Beyond T2 with three-electron density matrices: HPNH with its H1–N–P–H2 dihedral at 120°, (6e, 5o)

The model geometry is planar Cs, with these bond lengths in Å: P–N 1.58; N–H1 1.03; P–H2 1.45. Angles: H1–N–P 109°, H2–P–N 99°. Dihedral: H1–N–P–H2 180°. From there the two halves turn rigidly about P–N, until the dihedral H1–N–P–H2 is 120°. H is the Coulomb Hamiltonian of 6 electrons in the 5 natural orbitals of a singlet CASSCF/cc-pVDZ solution, with 9 inner orbitals kept full. This finite model is defined by its integrals in double precision, and its lower bounds say nothing about the continuum.

Orbitals (main atomic weights):
1: on P; P 3s 70%, P 3p 20%
2: σ(P–N); N 2p 60%, P 3p 35%
3: π(P–N); N 2p 56%, P 3p 38%
4: π*(P–N); P 3p 58%, N 2p 39%
5: σ*(P–N); P 3p 48%, N 2p 24%

The determinant Φ with occupations |22200⟩ lies at −396.2542 hartree. E is H's lowest singlet eigenvalue, in millihartree (mEh) from there, and −E will be called the correlation energy. How much of the gap that the two-electron conditions leave do the four three-electron conditions close, and which of them matter?

Energy bounds are rounded outwards (lower ones down, upper ones up). The gaps and percentages that follow come from the printed numbers, and are rounded up where marked ≤.

⟨H⟩ is linear in the one- and two-electron density matrices (the moments), so its minimum under conditions that every state obeys is a lower bound, here certified in interval arithmetic. The minimizing moments are called the optimum. With annihilators a, occupations n = a†a and their total N, ⟨B†B⟩ ≥ 0 for any linear combination B of monomials aa (D), a†a† (Q) or a†a (G). For aaa (T1) or a†aa (T2), the three-electron terms cancel in ⟨B†B + BB†⟩ ≥ 0. The moments are spin-invariant, and obey the sum rules ⟨X(N − 6)⟩ = ⟨XS_z⟩ = 0 for X = 1 or a†a.

Full CI (50 singlet functions) gives a state Ψ with the leading weights |22200⟩ 0.928, |22020⟩ 0.049, |21111⟩ 0.014, |20202⟩ 0.0053, |02220⟩ 0.0014, |20022⟩ 0.00089. Ψ proves E ≤ −73.9385 and is numerically exact, so a lower bound's gap to that is its own slack. With two-electron moments alone:
conditions | E ≥ | gap | gap over −E | seconds
DQG | −77.47 | 3.5315 | 4.8% | 0.1
DQG+T1 | −75.552 | 1.6135 | 2.2% | 0.3
DQG+T1+T2 | −74.0428 | 0.1043 | 0.14% | 0.6

T1 and T2 each ask only that a sum of two squares be positive. With three-electron moments as further unknowns, each square can be held positive alone: ⟨B†B⟩ ≥ 0 for B of type aaa (D3) and a†a†a† (Q3), which add up to T1, and a†aa (E3) and a†a†a (F3), which add up to T2. The sum rules, now also with X = a†a†aa, tie the 20 electron triples to the 15 pairs. The unknowns grow from 190 to 1,065, and the new conditions are matrices of these sizes.
operators | size
D3, Q3, spin 1/2 | 40
D3, Q3, spin 3/2 | 10
E3, F3, spin 1/2 | 125
E3, F3, spin 3/2 | 50

Each line below adds some of them to DQG+T1+T2. An eigenvalue is the least value of a condition's mean square over B with coefficients of norm 1, and the last column has those below −10⁻⁵ of the conditions left out, at the optimum found. That optimum is uncertified. Its three-electron moments do not enter ⟨H⟩ and need not be unique, so one violated inequality can sometimes be mended at no cost, even where the whole condition cannot.
added | E ≥ | gap over −E | share of the DQG+T1+T2 gap closed | seconds | eigenvalues
D3 and Q3 | −74.0144 | 0.10% | 27% | 3.1 | E3 −0.0015, F3 −0.0018
E3 | −73.9407 | 0.0030% | 98% | 3.4 | Q3 −0.00003, F3 −0.00004
F3 | −73.9386 | ≤ 0.00014% | 99.9% | 3.2 | –
E3 and F3 | −73.9386 | ≤ 0.00014% | 99.9% | 4.0 | –
all four | −73.9386 | ≤ 0.00014% | 99.9% | 4.0 | –

With D3 and Q3, the optimum violates F3, for example on orbitals 2 [σ(P–N)], 3 [π(P–N)], 4 [π*(P–N)] and 5 [σ*(P–N)]. Take B₁ = a†₄↑a†₅↓a₂↓, B₂ = a†₄↑a†₅↑a₂↑, B₃ = n₃↓a†₃↑ and B₄ = a†₃↓a†₄↑a₄↓.
rounded mean of | Ψ | optimum
B₁†B₁ = n₂↓(1−n₄↑)(1−n₅↓) = n₂↓ − n₂↓n₄↑ − n₂↓n₅↓ + n₂↓n₄↑n₅↓ | 0.93216 | 0.93183
B₂†B₂ = n₂↑(1−n₄↑)(1−n₅↑) | 0.92968 | 0.92934
B₃†B₃ = (1−n₃↑)n₃↓ | 0.00724 | 0.00714
B₄†B₄ = (1−n₃↓)(1−n₄↑)n₄↓ | 0.00653 | 0.00639
B₁†B₂ = −(1−n₄↑)a†₂↓a†₅↑a₅↓a₂↑ | 0.00298 | 0.00281
B₁†B₃ = n₃↓a†₂↓a†₃↑a₅↓a₄↑ | 0.06327 | 0.06380
B₁†B₄ = (1−n₄↑)a†₂↓a†₃↓a₅↓a₄↓ | 0.04354 | 0.04391
B₂†B₃ = n₃↓a†₂↑a†₃↑a₅↑a₄↑ | 0.04354 | 0.04383
B₂†B₄ = (1−n₄↑)a†₂↑a†₃↓a₅↑a₄↓ | 0.06327 | 0.06380
B₃†B₄ = a†₃↓a₃↓a₃↑a†₃↓a†₄↑a₄↓ = −a†₃↓a†₄↑a₄↓a₃↑ | 0.00584 | 0.00568
For B = 3B₁ + 4B₂ − 16B₃ − 43B₄, the last column gives ⟨B†B⟩ = 9×0.93183 + 16×0.92934 + 256×0.00714 + 1849×0.00639 + 24×0.00281 − 96×0.06380 − 258×0.04391 − 128×0.04383 − 344×0.06380 + 1376×0.00568 = −0.22904, against 0.65385 in Ψ. T2 lets this pass, because the optimum's ⟨BB†⟩ is about 263, which makes up for it. Imposing this 4×4 block alone gives E ≥ −74.0093, closing 6.7% of the gap of that rung.

The optima can be compared with Ψ. In this selection, n with no arrow counts both spins, and S is an orbital's spin.
rounded mean of | Ψ | all four | DQG+T1+T2 | DQG
n₁ | 1.995 | 1.995 | 1.995 | 1.993
n₂ | 1.973 | 1.973 | 1.973 | 1.970
n₃ | 1.885 | 1.885 | 1.885 | 1.876
n₄ | 0.118 | 0.118 | 0.118 | 0.129
n₅ | 0.029 | 0.029 | 0.029 | 0.032
a†₄↑a†₄↓a₃↓a₃↑ | −0.215 | −0.215 | −0.215 | −0.226
a†₅↑a†₅↓a₂↓a₂↑ | −0.077 | −0.077 | −0.078 | −0.088
a†₄↑a†₄↓a₁↓a₁↑ | −0.036 | −0.036 | −0.036 | −0.040
S₂·S₅ | −0.009 | −0.009 | −0.009 | −0.009
S₃·S₄ | −0.009 | −0.009 | −0.009 | −0.007

So −73.9386 ≤ E ≤ −73.9385. The three-electron conditions close the gap to 0.0001 mEh, for 6.7 times the run time.